A one-dimensional cluster ABCD with contact forces

The real line holds one particle A of mass 3, one particle B of mass 5, one particle C of mass 1 and one particle D of mass 1. H = Σpᵢ²/2mᵢ + Σgᵢⱼδ(xᵢ − xⱼ) over six pairs (ħ = 1), where g(AB) = −3, g(AC) = −2, g(AD) = −2, g(BC) = 1, g(BD) = 0 and g(CD) = −2. Is ABCD stable, and where is the bottom E of its spectrum?

Decimal bounds, including those on the margin of stability, are rounded outwards (lower ones down, upper ones up). Percentages come from the printed bounds.

A pair of reduced mass μ has the cusp exp(−κ|x|), with κ = −μg: κ(AB) = 3 × 15/8 = 45/8, κ(AC) = 2 × 3/4 = 3/2, κ(AD) = 2 × 3/4 = 3/2, κ(BC) = −1 × 5/6 = −5/6, κ(BD) = 0 × 5/6 = 0 and κ(CD) = 2 × 1/2 = 1. So AB is bound at −½ × 45/8 × 3 = −135/16, AC is bound at −½ × 3/2 × 2 = −3/2, AD is bound at −½ × 3/2 × 2 = −3/2 and CD is bound at −½ × 1 × 2 = −1.

Hall–Post: the internal kinetic energy is the sum of the pairs' relative ones with weights (mᵢ + mⱼ)/10, and each weight divides that pair's energy. Dropping the BC repulsion leaves E ≥ −(135/16)/(4/5) − (3/2)/(2/5) − (3/2)/(2/5) − 1/(1/5) = −1475/64 ≥ −23.0469.

Barta: E is at least the least Hψ/ψ of any positive ψ. The product ψ of the six cusps cancels every δ, and decays in each gap at the rate a = Σκ of the pairs spanning it. With vᵢ = −∂ᵢ ln ψ/mᵢ, the twelve orderings up to reflection have
ordering | a | v | Hψ/ψ = −Σ½mv² | probability, rounded to sum to 1
ABCD | 69/8, 13/6, 5/2 | −23/8, 31/24, −1/3, 5/2 | −79/4 | 0.0820
ABDC | 69/8, 13/6, 5/3 | −23/8, 31/24, 1/2, 5/3 | −217/12 | 0.1230
ACBD | 69/8, 175/24, 5/2 | −23/8, 4/3, 23/24, 5/2 | −449/24 | 0.0244
ACDB | 69/8, 175/24, 115/24 | −23/8, 4/3, 5/2, 23/24 | −449/24 | 0.0127
ADBC | 69/8, 65/8, 5/3 | −23/8, 1/2, 31/24, 5/3 | −217/12 | 0.0328
ADCB | 69/8, 65/8, 115/24 | −23/8, 1/2, 10/3, 23/24 | −163/8 | 0.0114
BACD | 115/24, 13/6, 5/2 | −23/24, 7/8, −1/3, 5/2 | −53/8 | 0.1477
BADC | 115/24, 13/6, 5/3 | −23/24, 7/8, 1/2, 5/3 | −119/24 | 0.2215
BCAD | 115/24, 65/8, 5/2 | −23/24, −10/3, 15/8, 5/2 | −65/4 | 0.0394
BDAC | 115/24, 175/24, 5/3 | −23/24, −5/2, 15/8, 5/3 | −145/12 | 0.0658
CABD | 5/3, 175/24, 5/2 | −5/3, −15/8, 23/24, 5/2 | −145/12 | 0.1261
CBAD | 5/3, 65/8, 5/2 | −5/3, −31/24, 15/8, 5/2 | −335/24 | 0.1132
The least value, in ADCB, proves E ≥ −163/8 = −20.3750. The probabilities go as 1/Πa, and averaging with their unrounded values gives E ≤ −11.9800.

The v need not be a gradient. Squaring ∂ᵢ + mᵢvᵢ proves E ≥ −max Σ½mv² whenever the separation speeds of two neighbours, before and after their exchange, add up to at least −2g: 6 for AB, 4 for AC, 4 for AD, −2 for BC, 0 for BD and 4 for CD. The optimum rounds to this, with v reversed and negated in mirror images.
ordering | v | Σ½mv²
ABCD | −2.31, 0.97, −0.2, 2.29 | 12.99845
ABDC | −2.39, 0.88, 0.61, 2.12 | 12.9374
ACBD | −2.36, 1.51, 0.68, 2.14 | 12.94025
ACDB | −2.37, 0.75, 2.28, 0.82 | 12.9868
ADBC | −2.45, 0.76, 1.03, 1.42 | 12.953
ADCB | −2.21, 0.54, 3.01, 0.62 | 12.963
BACD | −1.5, 1.22, 0.71, 3.11 | 12.9457
BADC | −1.54, 1.19, 1.27, 2.87 | 12.97805
BCAD | −0.79, −3.07, 1.44, 2.69 | 13.00115
BDAC | −1.08, −2.23, 1.69, 2.57 | 12.98905
CABD | −2.03, −1.9, 1.09, 2.24 | 12.9545
CBAD | −1.54, −1.26, 1.75, 2.54 | 12.97435
In CABD, for instance, CA has 0.13 + 3.87 = 4 with ACBD, AB has 2.99 + 3.01 = 6 with CBAD and BD has 1.15 − 1.15 = 0 with CADB. Hence E ≥ −13.00115.

For an upper bound, let the rate in a gap depend freely on the two groups that it separates: a = 7.9 for A–BCD, 6 for B–ACD, 2 for C–ABD, 2.6 for D–ABC, 2.9 for AB–CD, 7.5 for AC–BD and 8 for AD–BC.
ordering | probability | v | Σ½mv² | contacts Σga
ABCD | 0.0943 | −79/30, 1, 0.3, 2.6 | 16.33 | −23.7 + 2.9 − 5.2 = −26
ABDC | 0.1225 | −79/30, 1, 0.9, 2 | 15.31 | −23.7 − 4 = −27.7
ACBD | 0.0364 | −79/30, 0.4, 0.98, 2.6 | 16.26 | −15.8 + 7.5 = −8.3
ACDB | 0.0158 | −79/30, 0.4, 1.5, 1.2 | 15.21 | −15.8 − 15 = −30.8
ADBC | 0.0444 | −79/30, −0.1, 1.2, 2 | 16.01 | −15.8 + 2 = −13.8
ADCB | 0.0148 | −79/30, −0.1, 2, 1.2 | 16.01 | −15.8 − 16 + 6 = −25.8
BACD | 0.1241 | −1.2, 31/30, 0.3, 2.6 | 8.627 | −18 − 5.8 − 5.2 = −29
BADC | 0.1613 | −1.2, 31/30, 0.9, 2 | 7.607 | −18 − 5.8 − 4 = −27.8
BCAD | 0.0450 | −1.2, −2, 1.8, 2.6 | 13.84 | 6 − 16 − 5.2 = −15.2
BDAC | 0.0624 | −1.2, −1.5, 11/6, 2 | 11.77 | −15 − 4 = −19
CABD | 0.1440 | −2, −11/6, 0.98, 2.6 | 12.82 | −4 − 22.5 = −26.5
CBAD | 0.1350 | −2, −1.2, 1.8, 2.6 | 13.84 | 2 − 24 − 5.2 = −27.2
The unrounded entries give E ≤ −12.5044, and sums of 3, 8 and 24 such functions give −12.5787, −12.6485 and −12.6881 (0.56 s).

Against E ≤ −12.6881, relative gaps are 82% for Hall–Post, 61% for Barta and 2.2% for the unrounded v, whose bound is −12.9670 (10 ms). Dropping the BC repulsion lowers that to −14.303. Uncertified, the optimum's multipliers (and the trial state) give probability 0.147 (0.149) to CABD, 0.146 (0.145) to CBAD and 0.113 (0.139) to BADC, the trial state's three likeliest orderings, while ⟨δ⟩ is 5.57 (5.58) for AB, 1.71 (1.61) for AC, 1.98 (1.89) for AD, 1.06 (1.22) for BC, 1.51 (1.57) for BD and 1.45 (1.41) for CD.

The same bound on the fragments gives thresholds of at least −10.1624 for C + ABD, −151/16 for AB + CD, at least −9.1666 for D + ABC, at least −5.3394 for B + ACD, −3/2 for AC + BD, −3/2 for AD + BC and at least −1.0001 for A + BCD. So ABCD is stable, by at least 2.5257, or about 20% of |E|.